Three charged spinless bosons on a sphere around a monopole

Three charged spinless bosons move on a continuous sphere of radius R = 5 bohr, pierced evenly by three flux quanta (all Landau levels, no Zeeman term). In units of R and ħ²/mR², and with kinetic momenta π, H = Σ½πᵢ² + ΣV over three pairs, with V = 5/r along the chord r. E is the lowest level with L = 5/2.

Bounds are rounded outwards (lower ones down, upper ones up). Gaps come from the printed numbers.

Shells l = 3/2, 5/2, 7/2, 9/2, … have energies 0.75, 3.25, 6.75, 11.25, … This symmetry first occurs in the configuration (3/2)³, and has 1, 2, 2, 2, 1, 4, 1, … multiplets at kinetic energies 2.25, 4.75, 7.25, 8.25, 9.75, 10.75, 12.75, … So r ≤ 2 gives E ≥ 2.25 + 3 × 2.5 = 9.75.

In Legendre polynomials 1/r = ΣPₖ and r = 4/3 − (4/5)P₁ − (4/21)P₂ − (4/45)P₃ − … By exchange symmetry and angular momentum J, that state and the first of some other symmetries have these numbers of pairs.
pair | J | ⟨1/r⟩ = ⟨P₀⟩ + ⟨P₁⟩ + … | ⟨r⟩ | L = 5/2 | L = 3/2 | L = 9/2
(3/2)², symmetric | 1 | 1 − 11/25 + 1/25 + 3/175 = 108/175 | 176/105 | 8/5 | 21/10 | 0
(3/2)², symmetric | 3 | 1 + 9/25 + 1/25 + 1/1225 = 1716/1225 | 2288/2205 | 7/5 | 9/10 | 3
For L = 5/2, first order is 2.25 + 5 × (0.9874 + 1.9611), so E ≤ 16.993. Bazley's V ≥ Π(ΠV⁻¹Π)⁻¹Π, with Π projecting on this configuration, puts 1/⟨r⟩ for ⟨1/r⟩, giving 2.25 + 5 × (0.9545 + 1.3492) ≈ 13.769, but the untouched levels start at 4.75, so only that much is proved.

Projecting V + c on all products under a kinetic cut leaves the others above cut − 3c. For example 1/(V + 11) ≈ 0.0654 − 0.0141P₁ − 0.00919P₂ − 0.00649P₃ − … Against Rayleigh–Ritz there, relative to the Coulomb shift 11.5:
cut | multiplets | c | lower | upper | gap | time
8.25 | 5 | 0 | 8.250 | 13.896 | 49% | 10 ms
13.25 | 13 | 0 | 13.250 | 13.753 | 4.4% | 30 ms
20.75 | 32 | 2.3 | 13.712 | 13.735 | 0.20% | 70 ms
30.25 | 65 | 5.5 | 13.715 | 13.731 | 0.14% | 0.15 s
46.75 | 136 | 11 | 13.7181 | 13.7280 | 0.086% | 1.8 s
At the last cut c = 0 would give 13.7151. Altogether 13.7181 ≤ E ≤ 13.7280. In the trial state's main configurations, the projected (and trial) state has weight 0.650 (0.643) in (3/2)³, 0.236 (0.239) in (3/2)²(5/2), 0.095 (0.099) in (3/2)(5/2)², 0.012 (0.012) in (3/2)²(7/2) and 0.004 (0.004) in (3/2)(5/2)(7/2), and its pairs average P₁ ≈ −0.288 (−0.289), P₂ ≈ −0.028 (−0.029) and P₃ ≈ −0.006 (−0.006).

The same method encloses those other symmetries' lowest levels.
symmetry | first in | first order | lowest level | against E
L = 3/2 | (3/2)³ | 2.25 + 5 × (1.2960 + 1.2607) ≈ 15.034 | [12.8056, 12.8109] | 0.9072 to 0.9224 below
L = 9/2 | (3/2)³ | 2.25 + 5 × (4.2024) ≈ 23.262 | [15.318, 15.334] | 1.5900 to 1.6159 above